A waveguide of width 5 with one bulge

x | 0 | 4 | 5 | 11 | 15 | 18 | 22 | 24
ceiling | 5 | 6 | 5 | 3 | 6 | 3 | 5 | 4
floor | 0 | 1 | 0 | −1 | 0 | 0 | 1 | −1

Two hard walls run straight between these heights, and level beyond them. Bound the eigenvalues λₙ of −∇² below the continuum.

Bounds are rounded outwards (lower ones down, upper ones up).

The continuum's edge is π²/25 = 0.3947842. A cross-section of width w costs at least V = π²/w², so the lowest level of −f″ + Vf is a lower bound. Trial states f(x) times the local transverse ground state instead see W = V + (π²(a² + ab + b²)/3 + (a − b)²/4)/w², where a and b are the floor's and ceiling's slopes. So every level of −f″ + Wf is an upper bound (Born–Huang).

x | w | a, b | Ww²
0 to 4 | 5 | 1/4, 1/4 | 17π²/16 = 10.49
4 to 5 | 5 | −1, −1 | 2π² = 19.74
5 to 11 | 5 to 4 | −1/6, −1/3 | 115π²/108 + 1/144 = 10.52
11 to 15 | 4 to 6 | 1/4, 3/4 | 61π²/48 + 1/16 = 12.61
15 to 18 | 6 to 3 | 0, −1 | 4π²/3 + 1/4 = 13.41
18 to 22 | 3 to 4 | 1/4, 1/2 | 55π²/48 + 1/64 = 11.32
22 to 24 | 4 to 5 | −1, −1/2 | 19π²/12 + 1/16 = 15.69

At the energy edge − κ², the solution that decays on the left starts with f′/f = κ. By Sturm, a level lies lower exactly if f has a node or ends with f′/f < −κ. In unit steps, integrate with each step's least V at κ = 0, and with its largest W at κ = 0. The integration carries unrounded values.

to x | w there | least V | f′/f | largest W | f′/f
1 | 5 | 0.395 | 0 | 0.419 | 0.024
2 | 5 | 0.395 | 0 | 0.419 | 0.048
3 | 5 | 0.395 | 0 | 0.419 | 0.069
4 | 5 | 0.395 | 0 | 0.419 | 0.087
5 | 5 | 0.395 | 0 | 0.790 | 0.406
6 | 29/6 | 0.395 | 0 | 0.450 | 0.329
7 | 14/3 | 0.422 | 0.027 | 0.483 | 0.314
8 | 9/2 | 0.453 | 0.083 | 0.519 | 0.333
9 | 13/3 | 0.487 | 0.160 | 0.560 | 0.372
10 | 25/6 | 0.526 | 0.247 | 0.606 | 0.422
11 | 4 | 0.568 | 0.334 | 0.657 | 0.478
12 | 9/2 | 0.487 | 0.320 | 0.788 | 0.581
13 | 5 | 0.395 | 0.242 | 0.622 | 0.514
14 | 11/2 | 0.326 | 0.138 | 0.504 | 0.414
15 | 6 | 0.274 | 0.011 | 0.417 | 0.309
16 | 5 | 0.274 | −0.114 | 0.536 | 0.343
17 | 4 | 0.395 | −0.128 | 0.838 | 0.562
18 | 3 | 0.617 | 0.089 | 1.490 | 0.972
19 | 13/4 | 0.934 | 0.510 | 1.258 | 0.936
20 | 7/2 | 0.806 | 0.602 | 1.072 | 0.844
21 | 15/4 | 0.702 | 0.569 | 0.924 | 0.753
22 | 4 | 0.617 | 0.507 | 0.805 | 0.670
23 | 9/2 | 0.487 | 0.400 | 0.981 | 0.744
24 | 5 | 0.395 | 0.286 | 0.775 | 0.651

The first ends above 0 with no node, so no level is below the edge. The second fails to show binding. These and finer steps give these levels, where with V only the first is a bound:

step | levels with V | with W
1 | unbound | unbound
1/4 | unbound | unbound
1/32 | unbound | unbound

Neumann cuts at x = 0 and 24 leave level 1 at or above 0.4544, so no level lies below the edge.